Bosons at fillings 1/2, 3/2 and 30 of the lowest Landau level, with V₀ = 1, V₂ = 0.5 and V₄ = 0.3

Spinless bosons on the infinite plane are confined to the lowest Landau level, with ν particles per flux quantum. A pair with relative angular momentum m costs Vₘ, with V₀ = 1, V₂ = 0.5 and V₄ = 0.3, and all others zero. We bound e, the least energy per particle, in this projected model.

Bounds are rounded outwards: lower ones down, and upper ones (the trial states' energies) up. Gaps and percentages come from the printed numbers.

The guiding centres Rⱼ have a structure factor s = ⟨|Σⱼ exp(ik·Rⱼ)|²⟩/N ≥ 0, averaged over angles and without the mean density's peak. Write x = k² and [f] = ∫s f exp(−x/2) dx. A particle has on average aₘ = 2ν − 2(−1)ᵐ + [Lₘ] ≥ 0 partners of relative angular momentum m, with Laguerre's Lₘ(x). The statistics make aₘ = 0 for odd m. With U = L₀ + 0.5L₂ + 0.3L₄ = 9/5 − (11/5)x + (23/20)x² − (1/5)x³ + (1/80)x⁴, e = ½ΣVₘaₘ = 1.8ν − 1.8 + [U]/2. Since s ≥ 0, any W ≤ U has [W] ≤ [U]. A certificate is a W whose moment the constraints bound from below. Interval arithmetic proves each inequality for all x > 0.

ν = 1/2.
W = −0.561L₁ + 0.051L₂ − 0.272L₃ + 0.115L₄ − 0.063L₅ + 0.009L₇ = −0.721 + 1.067x − 0.516x²/2 + 0.127x³/6 + 0.115x⁴/24 − 0.126x⁵/120 + 0.063x⁶/720 − 0.009x⁷/5040 ≤ U

x | 0.5 | 1 | 2 | 4 | 7.7 | 10 | 15 | 21.8
U | 0.963 | 0.563 | 0.600 | 1.800 | 5.678 | 19.80 | 185 | 1250
W | −0.249 | 0.113 | 0.599 | 1.254 | 5.655 | 17.88 | 165 | 1250

So [W] = 2.106 + 1.442ν + 0.051a₂ + 0.115a₄, and e ≥ −0.9 + 1.4135 = 0.5135.

ν = 3/2.
W = −0.48L₁ + 0.01L₂ − 0.28L₃ + 0.05L₄ = −0.7 + 1.1x − 0.53x²/2 + 0.08x³/6 + 0.05x⁴/24 ≤ U

x | 0.5 | 1 | 1.8 | 4 | 8.3 | 15
U | 0.963 | 0.563 | 0.531 | 1.800 | 7.729 | 185
W | −0.214 | 0.150 | 0.521 | 0.847 | 7.685 | 107

So [W] = 1.64 + 1.4ν + 0.01a₂ + 0.05a₄, and e ≥ 0.9 + 1.87 = 2.77.

ν = 30.
W = −0.5L₁ − 0.2L₃ = −0.7 + 1.1x − 0.6x²/2 + 0.2x³/6 ≤ U

x | 0.5 | 1 | 1.8 | 4 | 7.8 | 10 | 15
U | 0.963 | 0.563 | 0.531 | 1.800 | 5.964 | 19.80 | 185
W | −0.221 | 0.133 | 0.502 | 1.033 | 5.446 | 13.63 | 60.80

So [W] = 1.4 + 1.4ν, and e ≥ 52.2 + 21.7 = 73.9.

From above, a condensate with one vortex in each cell of area 2π has e = νΣU(G²) exp(−G²/2), over all reciprocal vectors. The triangular lattice's first shells, of six each, have G² = 4π/√3 times 1, 3 and 4, where U = 4.627, 1242 and 4885. The table sums all shells, unrounded. Laughlin's 1/p state has aₘ = 0 for m < p, so its energy is at most the largest that the constraints then allow.

State | ν = 1/2 | ν = 3/2 | ν = 30
triangular vortex lattice | 1.35 | 4.04 | 80.78
square vortex lattice | 1.47 | 4.40 | 87.97
Laughlin fluid | 1.45 (1/2) | – | –
domains of Laughlin's 1/2 and a vortex lattice | – | 4.50 (lattice at ν = 7/4) | –

Optimized lower bounds follow, first from the pair constraints up to a given m, and last with one group of them left out.

Constraints | ν = 1/2 | ν = 3/2 | ν = 30 | Time
m ≤ 4 | 0.37 | 2.79 | 75.51 | 0.03 s
m ≤ 5 | 0.37 | 2.79 | 75.51 | 0.03 s
m ≤ 7 | 0.51 | 3.16 | 79.75 | 0.03 s
m ≤ 11 | 0.52 | 3.17 | 79.87 | 0.04 s
m ≤ 15 | 0.52 | 3.18 | 79.91 | 0.06 s
m ≤ 19 | 0.53 | 3.19 | 79.91 | 0.07 s
m ≤ 19 without the statistics' zeros | 0 | 0.89 | 52.19 | –
m ≤ 19 without aₘ ≥ 0 | 0.43 | 3.13 | 79.86 | –

With gaps relative to the best trial energy:
At ν = 1/2, 0.53 ≤ e ≤ 1.35 (61%).
At ν = 3/2, 3.19 ≤ e ≤ 4.04 (21%).
At ν = 30, 79.91 ≤ e ≤ 80.78 (1.1%).

The first amplitudes at the relaxations' optima are uncertified, and 0 means under 0.0005.

m | 0 | 2 | 4 | 6
ν = 1/2: aₘ with pair constraints | 1.07 | 0 | 0 | 8.92
in the best trial state | 1.16 | 3.07 | 0 | 4.29
ν = 3/2: aₘ with pair constraints | 4.96 | 2.86 | 0 | 16.65
in the best trial state | 3.48 | 9.20 | 0 | 12.86
ν = 30: aₘ with pair constraints | 71.19 | 177.29 | 0 | 261.20
in the best trial state | 69.58 | 183.94 | 0 | 257.13